Ground-state phase diagram of the 3-state Potts model on the stuffed kagome lattice

The infinite stuffed kagome lattice consists of the integer points (x, y), of type A where x and y are both even and B elsewhere, with metric R² = x² + xy + y². Each site has one of 3 colours s, and H = Σ J δ(sᵢ, sⱼ), counting each pair once, with couplings labelled by symmetry class.

class | R² | example | pairs per site
1 | 1 | (0,0) to (1,0), A–B | 3/2
1′ | 1 | (1,0) to (0,1), B–B | 3/2
3 | 4 | (0,1) to (2,1), B–B, ends share no class-1 neighbours | 3/2

Bound the ground-state energy per site, E₀, for all real J₁, J₁′ and J₃.

With spatial averages P = ⟨δ(sᵢ, sⱼ)⟩, the energy per site is E = (3/2)J₁P₁ + (3/2)J₁′P₁′ + (3/2)J₃P₃. An inequality that holds in every state of a small cluster can be averaged over all the cluster's symmetry images. That makes it a linear constraint on these moments in any configuration, periodic or not. Below, a, b, c, … are the values on a cluster's sites, in order, and brackets give the classes of their pairs.

On the equilateral triangle a (0,0), b (1,0), c (0,1) [ab, ac in class 1; bc in 1′], weights −1, 1, 1 give ⟨Σ N²⟩ = 3 − 4P₁ + 2P₁′ ≥ 1, or L₁ = 1 − 2P₁ + P₁′ ≥ 0. Here N is the total weight of the sites of one colour, and 3 integers with a given sum have the least Σ N² when as equal as possible.
On the straight row a (0,1), b (1,1), c (2,1) [ab, bc in 1′; ac in 3], weights 1, −1, 1 give ⟨Σ N²⟩ = 3 − 4P₁′ + 2P₃ ≥ 1, or L₂ = 1 − 2P₁′ + P₃ ≥ 0.
On a (0,0), b (1,0), c (−1,1), d (0,1), e (1,1), with [ab] for δ(a, b), add these lines, whose means follow the arrows:
  [ab] + [ac] + [ad] → 3P₁
  [bd] + [be] + [de] → 3P₁′
  −[ce] → −P₃
Over 3⁵ states the least sum is 0, so L₃ = 3P₁ + 3P₁′ − P₃ ≥ 0.
On a (0,−1), b (1,−1), c (−1,0), d (0,0), e (1,0), f (−1,1), g (0,1), k (1,1), add:
  −3([de] + [dg]) − 4([bd] + [df]) − 5([ad] + [cd]) → −24P₁
  4([ab] + [ac] + [cf]) + 3([ek] + [gk]) + 2([be] + [eg] + [fg]) → 24P₁′
  −3([bk] + [fk]) → −6P₃
  [ae] + [af] + [bc] + [cg] − 2([bg] + [ef]) → 0, in a further class 2′, with R² = 3
Over 3⁸ states the least sum is −14, so L₄ = 7 − 12P₁ + 12P₁′ − 3P₃ ≥ 0.

These, with the obvious P₁ ≥ 0, P₁′ ≥ 0, P₃ ≥ 0 and 1 − P₃ ≥ 0, enclose a polytope with 10 vertices. As E is linear, its least value at a vertex bounds E₀ from below.

vertex | k with Lₖ = 0 | P₁ | P₁′ | P₃ | E
I | 1, 2 | 1 | 1 | 1 | (3J₁ + 3J₁′ + 3J₃)/2
II | 1, 4 | 2/3 | 1/3 | 1 | (2J₁ + J₁′ + 3J₃)/2
III | 3, 4 | 1/3 | 0 | 1 | (J₁ + 3J₃)/2
IV | 2 | 0 | 1 | 1 | (3J₁′ + 3J₃)/2
V | 3 | 0 | 1/3 | 1 | (J₁′ + 3J₃)/2
VI | 1 | 1/2 | 0 | 0 | 3J₁/4
VII | 3 | 0 | 0 | 0 | 0
VIII | 1, 2 | 3/4 | 1/2 | 0 | (9J₁ + 6J₁′)/8
IX | 1, 4 | 1/2 | 0 | 1/3 | (3J₁ + 2J₃)/4
X | 2 | 0 | 1/2 | 0 | 3J₁′/4

Periodic structures realize these:
I: colour 1 everywhere.
II: colour 1 at (1,0); otherwise colour 2, with periods (2,0), (0,2) (4-site cell).
III: colour 1 at (1,0); colour 2 at (1,1); otherwise colour 3, with periods (2,0), (0,2) (4-site cell).
IV: colour 1 on type A and colour 2 on type B.
V: colour 1 at (0,1); colour 2 at (0,0); otherwise colour 3, with periods (2,0), (0,2) (4-site cell).
VI: colour 1 at (0,1), (3,1), (1,2); colour 2 at (0,0), (1,0), (2,1), (1,3); otherwise colour 3, with periods (2,2), (−2,4) (12-site √3×√3 cell).
VII: colour 1 where x − y ≡ 0 mod 3; colour 2 for 2; otherwise colour 3 (12-site √3×√3 cell).
VIII: colour 1 at (0,0), (1,0), (3,0), (0,1), (3,1), (0,3), (1,3); otherwise colour 2, with periods (4,0), (0,4) (16-site 2×2 cell).
IX: colour 1 at (3,0), (0,1), (1,2), (0,5); colour 2 at (0,0), (1,0), (2,0), (2,1), (1,3), (1,5); otherwise colour 3, with periods (2,2), (4,−4) (16-site cell).
X: colour 1 at (0,0), (2,0), (2,2); colour 2 at (0,1), (1,1), (1,2), (3,2), (0,3), (3,3); otherwise colour 3, with periods (4,0), (0,4) (16-site 2×2 cell).

As all 10 are realized, the bound is always exact. A realized vertex is a ground state wherever no adjacent vertex (in brackets) is lower, for example:
IV: J₁ ≥ 0 (I), J₁′ ≤ 0 (V), J₁′ + 2J₃ ≤ 0 (X).
V: J₁ ≥ J₁′ (III), J₁′ ≥ 0 (IV), J₁′ + 3J₃ ≤ 0 (VII).
VI: J₁ ≤ 0 (VII), J₁ + 2J₁′ ≥ 0 (VIII), J₃ ≥ 0 (IX).
VII: J₁ + 3J₃ ≥ 0 (III), J₁′ + 3J₃ ≥ 0 (V), J₁ ≥ 0 (VI), J₁′ ≥ 0 (X).
VIII: J₁ + 2J₁′ + 4J₃ ≥ 0 (I), J₁ + 2J₁′ ≤ 0 (VI), J₁ ≤ 0 (X).
IX: J₁ + 2J₁′ + 4J₃ ≥ 0 (II), 4J₃ ≥ J₁ (III), J₃ ≤ 0 (VI).
X: J₁′ + 2J₃ ≥ 0 (IV), J₁′ ≤ 0 (VII), J₁ ≥ 0 (VIII).

The last table starts from the box in which each moment has its own range, and admits the Lₖ by cluster size. It counts the region's vertices and those that a structure realizes. The searches whose results were kept took 0.1 s, with candidate clusters and inequalities already listed.

inequalities | vertices | realized | relative volume
none | 8 | 3 | 2.02
up to 3 sites | 8 | 6 | 1.05
up to 5 sites | 9 | 8 | 1.01
up to 8 sites | 10 | 10 | 1.00